Stark shift of (E)-prop-2-en-1-imine at 120 kV/cm

Treat (E)-prop-2-en-1-imine (SMILES [H]/N=C/C=C), with the dihedral N–C–C–C near 180°, as a rigid rotor with principal axes a, b and c, ignoring nuclear spin and any torsion or inversion (whose tunnelling can average away a component of a real dipole). Its calculated dipole (B3LYP/def2-SVPD) is 1.28 D along the a axis and 1.69 D along the b axis. With no angular momentum about the field, a state is a function of the field's direction n = (x, y, z) in the frame (a, b, c). In GHz, with its rounded rotational constants, a coupling of 0.5034 per D·kV/cm and L = −i n×∇ on the unit sphere,

H = 46.3 L_x² + 4.52 L_y² + 4.12 L_z² − 77x − 102y.

Bound its lowest eigenvalue E, and how well 120 kV/cm orients the dipole. All claims are about this model, not about experiment.

Bounds, including derived ones and any figure marked "at least", are rounded outwards (lower ones down, upper ones up), and the field term's minimum is rounded down. Gaps and percentages come from the printed bounds.

The field term alone gives E ≥ −127.801. To use the kinetic energy, take Barta's bound E ≥ min Hψ/ψ with ψ = exp(k·n). The linear part of this local energy is (8.64k_x − 77)x + (50.42k_y − 102)y, when k_z = 0, and the rest is −46.3(n×k)_x² − 4.52(n×k)_y² − 4.12(n×k)_z². Cancelling the linear part, with k ≈ (8.91, 2.02, 0), proves E ≥ −549, worse than before. The better choice k = (1.5, 0.95, 0) has

Hψ/ψ ≈ −64.04x − 54.101y − 3.718x² + 11.742xy − 9.27y² − 51.956z².

Add 51.96(x² + y² + z² − 1), which is zero, and complete the squares:

48.24(x + 0.1217y − 0.6637)² + 41.98(y − 0.5516)² + 0.00425z² − 85.985.

Done in exact fractions, this gives E ≥ −85.99.

From above, k = (2, 1.3, 0) has |⟨n⟩| = coth 2|k| − 1/(2|k|) = 0.790533, with |k| = 2.38537, and energy (0.790533/2.38537)(4.32·2² + 25.21·1.3² − 77·2 − 102·1.3). Hence E ≤ −75.13.

For a convergent ladder, keep the spherical harmonics up to J, and within the rest replace the field term by its minimum, about −127.801. That lowers H and leaves only shell J + 1 coupled; higher shells lie above 4.12(J + 2)(J + 3) − 127.801. At J = 0 the coupled levels solve E = −77²/[3(−119.2 − E)] − 102²/[3(−77.4 − E)], the rest of shell 1 lies at −77.0, and the bound is the least of all these.

J | lower | Ritz (upper) | gap/|E| | time
0 | −142 | 0 | 187% | 4 ms
1 | −122 | −60 | 82% | 4 ms
2 | −98 | −73 | 33% | 4 ms
3 | −77.3 | −75.7 | 2.1% | 5 ms
4 | −76.097 | −76.033 | 0.084% | 6 ms
5 | −76.0596 | −76.0569 | 0.0035% | 10 ms
6 | −76.058444 | −76.058365 | 0.00010% | 9 ms
7 | −76.058417 | −76.058415 | 2.6×10⁻⁶% | 10 ms

So the exponentials miss E by 13% from below and 1.2% from above, and the ladder passes them at J = 3 and J = 3. Second-order perturbation theory, −(77²/8.64 + 102²/50.42)/3 = −298, is too low by at least 220. Harmonic libration about the field, with quanta 32.45 and 89.21, gives half their sum less 127.801, or −66.97, too high by at least 9.0. Taken alone, the dipole along a gives [−53.421, −53.420] and the dipole along b gives [−46.263, −46.262]; their sum is too low by at least 23.

E is concave in the field, and its slope against the relative field is −√(77² + 102²)⟨cos⟩, for the angle between dipole and field. At 118.8 and 121.2 kV/cm it is at least −75.0974 and −77.0211, against at most −76.0584 midway. So (−75.0974 + 76.0584)/0.01 ≤ √(77² + 102²)⟨cos⟩ ≤ (−76.0584 + 77.0211)/0.01, and for (E)-prop-2-en-1-imine ⟨cos⟩ lies in [0.7519, 0.7533]. The last Ritz state has ⟨n⟩ = (0.654, 0.449, 0), uncertified, for a dipole along (0.603, 0.798, 0). The next eigenvalue of this H, 8.64 above E without a field, lies in [−43.83066, −43.83058] by the last row's matrices, which is 32.2277 to 32.2279 above it.

Gaps and ratios use the printed bounds unless stated. Intermediate decimals and uncertified values are each rounded from full precision. The comparisons with E use the table's best bounds, which are tighter than the worked exponentials'.